Zero-point isotope shift between ¹³⁹La³²S and ¹³⁹La³⁴S

The ²Σ⁺ state of ¹³⁹La³²S, not rotating and with electron spin ignored, is modelled in cm⁻¹ on the whole line by

H = −1.09617 d²/dx² + V, V = 45530y² + 3800y³ + 2300y⁴ − 900y⁵, y = 1 − e⁻ˣ < 1.

Here x = 1.3(r − 2.412) for a bond length r in Å, and the reduced mass 25.99 u gives the kinetic coefficient K = 1.09617. V was fitted to B3LYP/def2-TZVPP energies from 2.17 to 2.76 Å (rms error 1 cm⁻¹ about its unrounded minimum) and made to keep a single well outside that range; the rounded numbers define H.

For ¹³⁹La³⁴S (reduced mass 27.2936 u) V is the same and K = 1.04381. With E(K) the lowest eigenvalue, bound Δ = E(1.09617) − E(1.04381), and the rms spread of r in ¹³⁹La³²S. All claims are about this model, not about experiment.

Bounds, including derived ones and any figure marked "at least", are rounded outwards (lower ones down, upper ones up). Percentages of Δ come from the printed bounds, and ⟨V⟩ is the printed upper bound less the kinetic energy.

Sturm's theorem gives V ≥ 44298(y + 0.00018)² − 0.06, a Morse curve, so at each K used below

E(K) ≥ 1.00018√(44298K) − K/4 − 0.06.

This is 220.06 for ¹³⁹La³²S and 214.74 for ¹³⁹La³⁴S. The state exp(−px − be⁻ˣ) has kinetic energy Kp/2. For ¹³⁹La³²S, p = 203.46 and b = 203.9 give 111.51337 and ⟨V⟩ ≈ 111.67512, so E ≤ 223.18849, with energy variance 1.258. For ¹³⁹La³⁴S, p = 208.56 and b = 209 give 108.84851 and ⟨V⟩ ≈ 108.94938, so E ≤ 217.79789, with energy variance 1.195. From V ≥ 44300(y + 0.0004)² − 1, the next levels are at least 657.8 and 642. Temple's inequality subtracts 1.258/434.61 and 1.195/424.20, leaving the lower bounds 223.18558 and 217.79506.

Subtracting gives 2.2 ≤ Δ ≤ 8.5 with the Morse bound. But H is linear in K, so E(K) is concave, and the slope Δ/0.05236 lies between those of chords reaching a distance h further out on either side, to fictitious masses. Errors in E are then multiplied by 0.05236/h, while curvature costs more as h grows. With h = 0.5, the Morse formula gives E(1.59617) ≥ 265.49 and E(0.54381) ≥ 155.04, so

(265.49 − 223.18849)/0.5 ≤ Δ/0.05236 ≤ (217.79789 − 155.04)/0.5, or 4.4 ≤ Δ ≤ 6.6.

The table repeats this with three grades of bound on E, each also calculated at the fictitious masses. The last multiplies the trial state by a sextic in y (4 ms per mass), which gives [223.1875458, 223.1875459] and [217.7969683, 217.7969684] for the two real ones.

Δ from | Morse | Temple | Temple, 7 functions
subtraction | [2.2, 8.5] | [5.3876, 5.3935] | [5.3905774, 5.3905776]
h = 0.5 | [4.4, 6.6] | [4.8, 6.4] | [4.8, 6.4]
h = 0.2 | [4.2, 6.5] | [5.10, 5.75] | [5.10, 5.75]
h = 0.04 | [1.1, 9.5] | [5.27, 5.52] | [5.27, 5.52]
h = 0.01 | [−12, 22] | [5.29, 5.49] | [5.31, 5.48]
h = 0.002 | [−77, 86] | [5.24, 5.54] | [5.32, 5.47]

With the Morse bound, chords at h = 0.5 narrow the width from 117% of Δ to 41%. With Temple's, subtraction (0.11% of Δ) beats the best chords (3.7%, at h = 0.01). With 7 functions, subtraction (3.7×10⁻⁶% of Δ) beats the best chords (2.8%, at h = 0.002). The table's best ends give 5.3905774 ≤ Δ ≤ 5.3905776 cm⁻¹. The harmonic rule √45530·(√1.09617 − √1.04381) = 5.40084 is too high by at least 0.010; less the Morse term 0.05236/4 it is 5.38775, too low by at least 0.0028.

The slope dE/dK is ⟨−d²/dx²⟩. Chords to K = 1.09617 ± 0.001, with 11 functions, put it between 101.682 and 101.729, so Heisenberg's inequality gives Var x ≥ 1/(4·101.729). In the other direction, the sum rule Σₙ(Eₙ − E₀)|x₀ₙ|² = 1.09617 gives Var x ≤ 1.09617/(E₁ − E₀). From V ≥ 44400(y + 0.0009)² − 2, E₂ ≥ 1095, and Lehmann's method with 10 functions proves E₁ − E₀ ≥ 445.022. Dividing by the scale 1.3 Å⁻¹, the rms spread of r in ¹³⁹La³²S lies in [3.8133, 3.8178] pm. A grid solution has 3.8157 pm, with 0.21% of the sum rule beyond n = 1 (both uncertified). The harmonic value 3.81010 pm is too low by at least 0.0031 pm.

Gaps and ratios use the printed bounds unless stated. Intermediate decimals and uncertified values are each rounded from full precision.